Free energy of the five-state Potts antiferromagnet on the king's-move lattice

The infinite king's-move lattice has a site at each integer (x,y). Bonds join sites that differ by (1,0), (0,1), (1,−1) or (1,1). Each site has one of the colours a, b, c, d, e, and δᵢⱼ is 1 for equal colours and 0 otherwise. The Boltzmann weight has a factor (1/3)^δᵢⱼ for each bond. Bound κ = lim Z^(1/N), where Z sums these weights on a rectangle of N sites with free boundaries. The free energy per site is −kT ln κ.

Bounds are rounded outwards (lower ones down, upper ones up), and the gaps between them come from the printed numbers.

Let λₙ and μₙ be the growth factors of Z per row on an open strip and on a cylinder, with rows of n sites. Building Z column by column instead uses a matrix S that is symmetric, because the weights are mirror symmetric. Rayleigh's principle for S, with half of a strip as trial vector, gives κ^(n−m) ≥ λₙ/λₘ for odd m < n, and tr Sⁿ gives κⁿ ≤ μₙ for even n (Calkin–Wilf).

Each growth factor is the top eigenvalue of a transfer matrix T. Rows equivalent under spatial symmetry or any permutation of the states form one class. Entry (i, j) sums the weights of all rows of class j that can follow one of class i.

Strip of 1, on a alone: λ₁ = 13/3.
Strip of 2, on aa, ab: 243T = [325 3132; 261 2484], so λ₂ = (2809 + √7931089)/486 ≈ 11.575.
Cylinder of 2, joined both ways round, on aa, ab: 6561T = [2917 80676; 2241 57672] has the characteristic factor x² − 60589x − 12565692, so μ₂ ≈ 9.2662.
Strip of 3, on aaa, aab, aba, abc: 19683T = [8749 163512 240084 533628; 6813 124524 167184 419904; 6669 111456 158436 358668; 4941 93312 119556 349920] maps (37, 28, 25, 22) to (22643965, 17156241, 15219117, 13482693), so 15219117/25 ≤ 19683λ₃ ≤ 13482693/22. Numerically, λ₃ ≈ 31.085.

Each eigenvalue lies between a Rayleigh quotient and the largest ratio (Tv)ᵢ/vᵢ of a positive vector (Collatz–Wielandt), and what follows uses those enclosures unrounded, or the exact values. The table takes the best m, and gives the least gap so far in ln κ over the estimated entropy, Δ ≈ 1.4 per site. The time at n = 5 includes finding μ₅.
n | m | κ ≥ | κ ≤ | gap/Δ | time
2 | 1 | 2.6710 | 3.0441 | 9.3% | <0.01 s
3 | 1 | 2.6783 | – | 9.1% | <0.01 s
4 | 3 | 2.6862 | 2.7093 | 0.61% | 0.03 s
5 | 3 | 2.6862 | – | 0.61% | 0.1 s
6 | 5 | 2.6862 | 2.6885 | 0.061% | 0.7 s
7 | 5 | 2.6862 | – | 0.061% | 0.8 s
8 | 7 | 2.68626 | 2.68653 | 0.0072% | 27 s

Parity matters here: μ₃^(1/3) = 2.607 is below κ.

Altogether 0.988149 ≤ ln κ ≤ 0.988251. With all weights raised to the powers 1 ∓ 0.02, μ₈ gives κ ≤ 2.71008 and κ ≤ 2.66349. As ln κ is convex in that power, chords to κ ≥ 2.68626 bound its slope, the mean log weight per site: −0.442 ≤ ⟨ln w⟩ ≤ −0.425. So the entropy has 1.413 ≤ ln κ − ⟨ln w⟩ ≤ 1.431.